A strict-correlation bound on the ground state of four electrons hopping on 9 sites of a triangular lattice

A finite lattice model has four spin-½ electrons, at most two per site. Along two unit vectors at 60°, the sites are A (3,0), B (2,1), C (3,1), D (4,1), E (1,2), F (2,2), G (0,3), H (1,3), J (2,3):

     A
    B C D
   E F
  G H J

The Coulomb pair energy 60/r is rounded to w = 60, 35, 30, 23, 20, 17 at squared distances r² = 1, 3, 4, 7, 9, 12. A pair on one site has w = 120. A trap 3r² around F gives the rounded site energies v = A 9, B 3, C 3, D 9, E 3, F 0, G 9, H 3, J 3. With n_i counting the particles on site i, the Hamiltonian is Ĥ = T + Σ v_i n_i + W, where W is the total repulsion and T hops with amplitude −t = −15 along the bonds AB, AC, BC, BE, BF, CD, CF, EF, EG, EH, FH, FJ, GH, HJ. E₀ is its lowest eigenvalue.

Bounds are rounded outwards (lower ones down, upper ones up). Gaps come from the printed numbers.

The pair energies are
    A   B   C   D   E   F   G   H   J
A 120  60  60  35  30  35  20  23  23
B     120  60  30  60  60  30  35  30
C         120  60  35  60  23  30  35
D             120  23  35  17  23  30
E                 120  60  60  60  35
F                     120  35  60  60
G                         120  60  30
H                             120  60
J                                 120

Upper bounds. Without hopping, the best configuration (list of occupied sites) is ADGJ, with repulsion 35 + 20 + 23 + 17 + 30 + 30 = 155 and site energy 30, so E₀ ≤ 185. A trial vector from diagonalizing 1296 states of least |S_z| gives E₀ ≤ 103.77, with ⟨n⟩ = A 0.56, B 0.33, C 0.35, D 0.74, E 0.33, F 0.27, G 0.54, H 0.46, J 0.41 (rounding makes them total 3.99). Gaps are relative to the 81.23 that hopping gains.

Lower bounds. For any potential u, Ĥ = (T + Σ (v_i + u_i) n_i) + (W − Σ u_i n_i). The first part describes free fermions, and is at least the sum of its lowest filled levels, which are rounded down here. The second is classical, and is at least its minimum over the 414 configurations.
1. Take u = 0. The filled levels sum to −2·51.21 − 2·24.52 = −151.46. The classical minimum is 155, at ADGJ. So E₀ ≥ 3.54 (gap 123%).
2. Take u = −v, which leaves bare hopping. The filled levels sum to −2·53.97 − 2·29.46 = −166.86. The classical minimum is 155 + 30 = 185, at ADGJ. So E₀ ≥ 18.14 (gap 105%).
3. Take the mean field of the trial occupations, Σ_{j≠i} w_ij ⟨n_j⟩ + 60⟨n_i⟩, rounded and shifted: u = (7, 34, 44, 1, 33, 50, 0, 30, 10). The filled levels sum to −2·20.80 − 2·4.04 = −49.68. The classical minimum is 177 − 58 = 119, at ADFG. So E₀ ≥ 69.32 (gap 42%).
4. Maximize over u, which is Kohn–Sham theory with the strictly correlated functional, and round: u = (8, 36, 44, 0, 38, 55, 7, 41, 14). The filled levels sum to −2·15.74 − 2·1.62 = −34.72. The classical minimum is 238 − 131 = 107, at ACEH (tied with ADEH, ADFG, ADFH and BCGJ). So E₀ ≥ 72.28 (gap 39%).

Before u is rounded, mixtures of the free ground states and of the classical minima share one density, A 0.63, B 0.37, C 0.43, D 0.57, E 0.35, F 0.27, G 0.57, H 0.43, J 0.37 (uncertified; rounding makes them total 3.99). The determinant of the filled levels is itself a trial state, with energy at most 126.8. The gap of 31.49 has two sources: the trial vector lies 10.79 above step 4's sum of levels and 20.70 above its classical minimum. Eight of the vector's likeliest configurations are
configuration | repulsion W | Σu | W − Σu above its minimum | probability
ADGJ | 35 + 20 + 23 + 17 + 30 + 30 = 155 | 29 | 19 | 0.055
ADGH | 35 + 20 + 23 + 17 + 23 + 60 = 178 | 56 | 15 | 0.046
ADEH | 35 + 30 + 23 + 23 + 23 + 60 = 194 | 87 | 0 | 0.043
ADFG | 35 + 35 + 20 + 35 + 17 + 35 = 177 | 70 | 0 | 0.043
BDGJ | 30 + 30 + 30 + 17 + 30 + 30 = 167 | 57 | 3 | 0.043
ADEJ | 35 + 30 + 23 + 23 + 30 + 35 = 176 | 60 | 9 | 0.038
BDGH | 30 + 30 + 35 + 17 + 23 + 60 = 195 | 84 | 4 | 0.029
ADFH | 35 + 35 + 23 + 35 + 23 + 60 = 211 | 104 | 0 | 0.028

Changing the hopping, with u optimized anew and each gap relative to that hopping's gain:
t | E₀ ≥, with u = 0 | E₀ ≥, best u | E₀ ≤ | gap
1 | 155.0 | 184.310 | 184.565 | 59%
3 | 135.2 | 177.70 | 181.09 | 87%
10 | 58.9 | 120.73 | 144.92 | 60%
15 | 3.5 | 72.28 | 103.77 | 39%
30 | −163.1 | −84.84 | −45.07 | 17%
100 | −941.5 | −854.59 | −810.30 | 4.4%